Thermal correlation of the spin-½ transverse-field Ising ferromagnet on the chain of linked triangles at T = 6

The infinite chain of linked triangles has sites A, B and C in each cell (x). With a bare letter meaning cell 0, the bonds of type 1 are the translates of A–B, A–C and B–C; those of type 2 are the translates of A–C(−1). Each site has Pauli matrices X, Y, Z, and H is the sum of −XᵢXⱼ over bonds of type 1, −2 XᵢXⱼ over bonds of type 2 and −2 Zᵢ over sites. Bound ⟨X₁X₂⟩, where spin 1 is on A and spin 2 is on C(−1), in any equilibrium state at temperature T = 6 that has all of H's symmetries.

Bounds are rounded outwards (lower ones down, upper ones up), unless marked "about". Gaps come from the printed numbers.

In equilibrium no local operator a can lower the free energy, which gives the energy–entropy balance ⟨a†[H,a]⟩/T ≥ ⟨a†a⟩ ln(⟨a†a⟩/⟨aa†⟩). The right side is convex, and so at least its tangent (1 + t)⟨a†a⟩ − c⟨aa†⟩ whenever c ≥ eᵗ.

Number the nearby sites 3 = B, 4 = C, 5 = A(−1), 6 = B(−1). Then [H, X₁] = −4iY₁ and [H, Z₁] = 2iY₁X₃ + 2iY₁X₄ + 4iY₁X₂, and so on. Symmetry, with complex conjugation, reduces the averages needed below to m₁ = ⟨X₁X₂⟩, m₂ = ⟨Z₁⟩, m₃ = ⟨Y₁Y₂⟩, m₄ = ⟨X₁X₄⟩, m₅ = ⟨X₁X₃⟩, m₆ = ⟨Z₁X₂X₄⟩, m₇ = ⟨Z₁X₂X₃⟩, m₈ = ⟨X₂X₄⟩, m₉ = ⟨X₂X₃⟩ and m₁₀ = ⟨Z₁Z₂⟩. Each inequality is scaled to whole numbers.

For a lower bound:
a = X₂ + iY₂ − X₁Z₂ has ⟨a†a⟩ = 3 − 2m₁ − 2m₂, ⟨aa†⟩ = 3 + 2m₁ + 2m₂ and ⟨a†[H,a]⟩ = −16 + 12m₁ + 16m₂ + 4m₃ + 4m₄ + 4m₅ + 2m₆ + 2m₇ − 4m₈ − 4m₉, and with t = −1/4, c = 11/14 gives −215 + 426m₁ + 482m₂ + 56m₃ + 56m₄ + 56m₅ + 28m₆ + 28m₇ − 56m₈ − 56m₉ ≥ 0.
a = X₂ − iY₂ + X₁Z₂ has ⟨a†a⟩ = 3 − 2m₁ + 2m₂, ⟨aa†⟩ = 3 + 2m₁ − 2m₂ and ⟨a†[H,a]⟩ = 4m₁ + 8m₂ − 4m₃ + 4m₄ + 4m₅ − 2m₆ − 2m₇ − 4m₈ − 4m₉, and with t = 1/2, c = 5/3 gives 3 + 42m₁ − 30m₂ − 4m₃ + 4m₄ + 4m₅ − 2m₆ − 2m₇ − 4m₈ − 4m₉ ≥ 0.
The positive operator (1 + X₂X₃)(1 − X₁X₃) gives 1 − m₁ − m₅ + m₉ ≥ 0.
The positive operator (1 + X₂X₄)(1 − X₁X₄) gives 1 − m₁ − m₄ + m₈ ≥ 0.
Added with weights 1, 16, 117, 117, these make 67 + 864m₁ + 2m₂ − 8m₃ + 3m₄ + 3m₅ − 4m₆ − 4m₇ − 3m₈ − 3m₉ ≥ 0. As no m exceeds 1 in size, m₁ ≥ −97/864, about −0.112.

For an upper bound:
a = X₂ − iY₂ − X₁Z₂ has ⟨a†a⟩ = 3 + 2m₁ + 2m₂, ⟨aa†⟩ = 3 − 2m₁ − 2m₂ and ⟨a†[H,a]⟩ = 16 + 12m₁ + 16m₂ + 4m₃ + 4m₄ + 4m₅ + 2m₆ + 2m₇ + 4m₈ + 4m₉, and with t = 3/2, c = 9/2 gives 26 − 36m₁ − 34m₂ + 2m₃ + 2m₄ + 2m₅ + m₆ + m₇ + 2m₈ + 2m₉ ≥ 0.
a = −iY₂ − X₁Z₂ − iY₁ − Z₁X₂ has ⟨a†a⟩ = 4 + 4m₁ + 4m₃ − 4m₁₀, ⟨aa†⟩ = 4 − 4m₁ + 4m₃ + 4m₁₀ and ⟨a†[H,a]⟩ = 16 + 16m₁ + 16m₃ + 8m₄ + 8m₅ + 8m₈ + 8m₉ − 16m₁₀, and with t = 3/2, c = 9/2 gives 8 − 19m₁ + 8m₃ + m₄ + m₅ + m₈ + m₉ + 19m₁₀ ≥ 0.
a = −iY₂ − X₁Z₂ + iY₁ + Z₁X₂ has ⟨a†a⟩ = 4 + 4m₁ − 4m₃ + 4m₁₀, ⟨aa†⟩ = 4 − 4m₁ − 4m₃ − 4m₁₀ and ⟨a†[H,a]⟩ = 16 + 16m₁ + 32m₂ − 16m₃ + 8m₄ + 8m₅ + 8m₈ + 8m₉ + 16m₁₀, and with t = 3/2, c = 9/2 gives 8 − 19m₁ + 4m₂ − 8m₃ + m₄ + m₅ + m₈ + m₉ − 19m₁₀ ≥ 0.
Added with weights 1, 8, 8, these make 154 − 340m₁ − 2m₂ + 2m₃ + 18m₄ + 18m₅ + m₆ + m₇ + 18m₈ + 18m₉ ≥ 0. As no m exceeds 1 in size, m₁ ≤ 58/85, about 0.682.

Imposing this for every a on k connected sites, at 12 equally spaced t up to ±1.1, with stationarity and positive density matrices on k + 1 sites, is a semidefinite program. Gaps are relative to a 14-site cluster's uncertified 0.30.
k | shapes of k sites | unknown averages | m₁ ≥ | m₁ ≤ | gap | time
1 | 2 | 11 | −0.948 | 0.989 | 646% | 0.1 s
2 | 3 | 36 | 0.152 | 0.445 | 98% | 0.4 s
3 | 3 | 177 | 0.239 | 0.365 | 42% | 3 s

At k = 3, the range is [−1.000, 1.000] without the balance inequalities, [0.233, 0.685] with only the negative t, [0.197, 0.367] with only the positive t, and [0.235, 0.368] with four t up to ±0.9. Leaving out stationarity gives [0.207, 0.392]. At other temperatures, with the t spaced to suit, it is [0.079, 0.087] at T = 24, [0.146, 0.178] at T = 12, [0.310, 0.629] at T = 3 and [0.323, 0.739] at T = 3/2.